Exactly solvable pieces for the spin-1/2 Heisenberg model on a bond-depleted simple cubic lattice, J = (1/2, 1, 1, 1/4)

Spins 1/2 sit on an infinite simple cubic lattice with 2/9 of its bonds removed. Its 3D cell has six sites (A1, A2, B1 to B4), and B4(0,0,−1) is B4 shifted by (0,0,−1) cells. Each cell's 14 bonds form four symmetry classes:
class 1, J₁ = 1/2: A1–B2, A1–B4(0,0,−1), A2–B1, A2–B3 (making three-site paths)
class 2, J₂ = 1: A1–B2(1,0,0), A1–B4(1,0,−1), A2–B1(−1,0,0), A2–B3(−1,0,0) (making three-site paths)
class 3, J₃ = 1: B1–B2(0,−1,0), B3–B4(0,1,0) (making dimers)
class 4, J₄ = 1/4: A1–B1, A1–B3(0,0,−1), A2–B2, A2–B4 (making three-site paths)
H = Σ J Sᵢ·Sⱼ counts each bond once, with ħ = 1. Bound the ground-state energy per site, e.

Decimal bounds are rounded outwards (lower ones down, upper ones up). Gaps and percentages come from the printed numbers.

Let cₖ be the mean of ⟨S·S⟩ over class k. The classes have 2/3, 2/3, 1/3 and 2/3 bonds per site, so e = (1/3)c₁ + (2/3)c₂ + (1/3)c₃ + (1/6)c₄. An operator inequality on a small piece, averaged over its symmetry copies, constrains c₁, c₂, c₃ and c₄ in any state. Minimizing e under such constraints gives a lower bound. A piece's sites are numbered as listed, and a sum of spins shares its letter with its quantum number.

Single bonds allow −3/4 ≤ c₁, c₂, c₃, c₄ ≤ 1/4, so e ≥ −9/8, with the optimum c = (−3/4, −3/4, −3/4, −3/4).

Stars.
(a) On the three-arm star {A1, B2, B2(1,0,0), B4(1,0,−1)}, K = S₂+S₃+S₄ and T = S₁+K give S₁·K = (1/2)T(T+1) − (1/2)K(K+1) − 3/8, with minimum −5/4 at (K, T) = (3/2, 1) (next −3/4 at (1/2, 0), then 1/4 at (1/2, 1)). Its bonds 1–2 (class 1) and 1–3, 1–4 (class 2) give c₁ + 2c₂ ≥ −5/4, which the last optimum's −9/4 violates.
(b) The three-arm star {B1, A1, A2(1,0,0), B2(0,−1,0)} has the levels of (a). Its bonds 1–3 (class 2), 1–4 (class 3) and 1–2 (class 4) give c₂ + c₃ + c₄ ≥ −5/4, which the last optimum's −9/4 violates.
(c) The three-arm star {B1, A2, A2(1,0,0), B2(0,−1,0)} has the levels of (a). Its bonds 1–2 (class 1), 1–3 (class 2) and 1–4 (class 3) give c₁ + c₂ + c₃ ≥ −5/4, which the last optimum's −9/4 violates.
By (a), (b) and (c), e = (1/6)(c₁ + 2c₂) + (1/6)(c₂ + c₃ + c₄) + (1/6)(c₁ + c₂ + c₃) ≥ −5/24 − 5/24 − 5/24 = −5/8, now at c = (−1/4, −1/2, −1/2, −1/4).

Complete multipartite pieces.
(d) On the square {A1, A1(1,0,0), B2(1,0,0), B4(1,0,−1)} (opposite corners first), K = S₁+S₂, L = S₃+S₄ and T = K+L give K·L = (1/2)T(T+1) − (1/2)L(L+1) − (1/2)K(K+1), with minimum −2 at (K, L, T) = (1, 1, 0) (next −1 at (1, 1, 1)). Its bonds 2–3, 2–4 (class 1) and 1–3, 1–4 (class 2) give 2c₁ + 2c₂ ≥ −2, which the last optimum's −3/2 satisfies.
They gain nothing, as c = (−1/4, −1/2, −1/2, −1/4) still satisfies all 3 inequalities kept for these pieces. The others are 2c₁ + 2c₄ ≥ −2, from equal weights on the square {A1, A2, B1, B2} (opposite corners first); and 2c₂ + 2c₄ ≥ −2, from equal weights on the square {A1, A2(1,0,0), B1, B2(1,0,0)} (opposite corners first).

Trial states give upper bounds.
Put B1, B2, B3 and B4 down and A1 and A2 up, reversing with each step along the second axis. Then 4 of 4, 4 of 4, 2 of 2 and 4 of 4 bonds are antiparallel, so c = (−1/4, −1/4, −1/4, −1/4) and e ≤ −3/8 = −0.375.
On each antiparallel bond of class 2 or 3, with i up and j down, now apply exp(−2iθ SˣᵢSʸⱼ), and write s = sin θ, u = cos θ. These gates commute, and a partner of spin S shortens a site's mean spin by u^(2S). Summing 2S over a site's partners gives m = 2. With g = uᵐ⁻¹, a gated bond's ⟨S·S⟩ is multiplied by gᵢgⱼ + s(gᵢ + gⱼ), and any other's by u^(2S) for each partner that its ends don't share:
  c₁ = −(1/4)u⁴
  c₂ = −(1/4)u² − (1/2)su
  c₃ = −(1/4)u² − (1/2)su
  c₄ = −(1/4)u⁴
At s = 0.4, c ≈ (−0.1764, −0.3933, −0.3933, −0.1764) and e ≤ −0.4815.
Or isolate the bonds {A1, B2(1,0,0)}, {A2, B1(−1,0,0)} and {B3, B4(0,1,0)}, repeated in every cell. Rotation-averaged ground states make all other bonds vanish. So e ≤ (−3 × 3/4)/6 = −3/8 = −0.375.

Each row keeps the pieces above it, except in the last column. Gaps run from the exact fractions above to the −0.4815 of the gated state, relative to its magnitude.
pieces added | inequalities kept for these pieces (the strongest for each left side) | e ≥ | gap | e ≥ from these and single bonds
single bonds | 8 | −1.1250 | 134% | −1.1250
stars | 23 | −0.6250 | 30% | −0.6250
complete multipartite pieces | 3 | −0.6250 | 30% | −0.8750
The last column also rests on:
  for complete multipartite pieces, e = (1/6)c₂ + (1/3)c₃ + (1/6)(2c₁ + 2c₂) + (1/12)(2c₂ + 2c₄) ≥ −1/8 − 1/4 − 1/3 − 1/6 = −7/8
Of the inequalities kept in all rows together, 20 aren't printed above, as no bound in the table needs them.

So −0.6250 ≤ e ≤ −0.4815. The gated state leaves slack 0.2870 in (a), 0.2870 in (b) and 0.2870 in (c). Multiplied by 1/6, 1/6 and 1/6, that is 33%, 33% and 33% of the gap of 0.1435 (99% in all, owing to rounding). With e ≤ −0.4815, single bonds and the lettered inequalities force c₂ ≤ 0.181; c₃ ≤ 0.181.

Varying J₄ alone also uses:
  c₂ + c₃ ≥ −1, from equal weights on the two-arm star {B1, A2(1,0,0), B2(0,−1,0)}
  c₂ + 2c₄ ≥ −5/4, from equal weights on the three-arm star {A1, B1, B2(1,0,0), B3(0,0,−1)}
  2c₁ + 2c₄ ≥ −3/2, from equal weights on the four-arm star {A1, B1, B2, B3(0,0,−1), B4(0,0,−1)}
  2c₂ + 2c₄ ≥ −3/2, from equal weights on the four-arm star {A1, B1, B2(1,0,0), B3(0,0,−1), B4(1,0,−1)}
  c₁ + c₂ + c₃ + c₄ ≥ −3/2, from equal weights on the four-arm star {B1, A1, A2, A2(1,0,0), B2(0,−1,0)}
The bound is then a broken line:
J₄ | optimal c | e ≥
0 to 1 | (−1/4, −1/2, −1/2, −1/4) | −7/12 − (1/6)J₄
1 to 2 | (−1/4, −1/4, −1/2, −1/2) | −5/12 − (1/3)J₄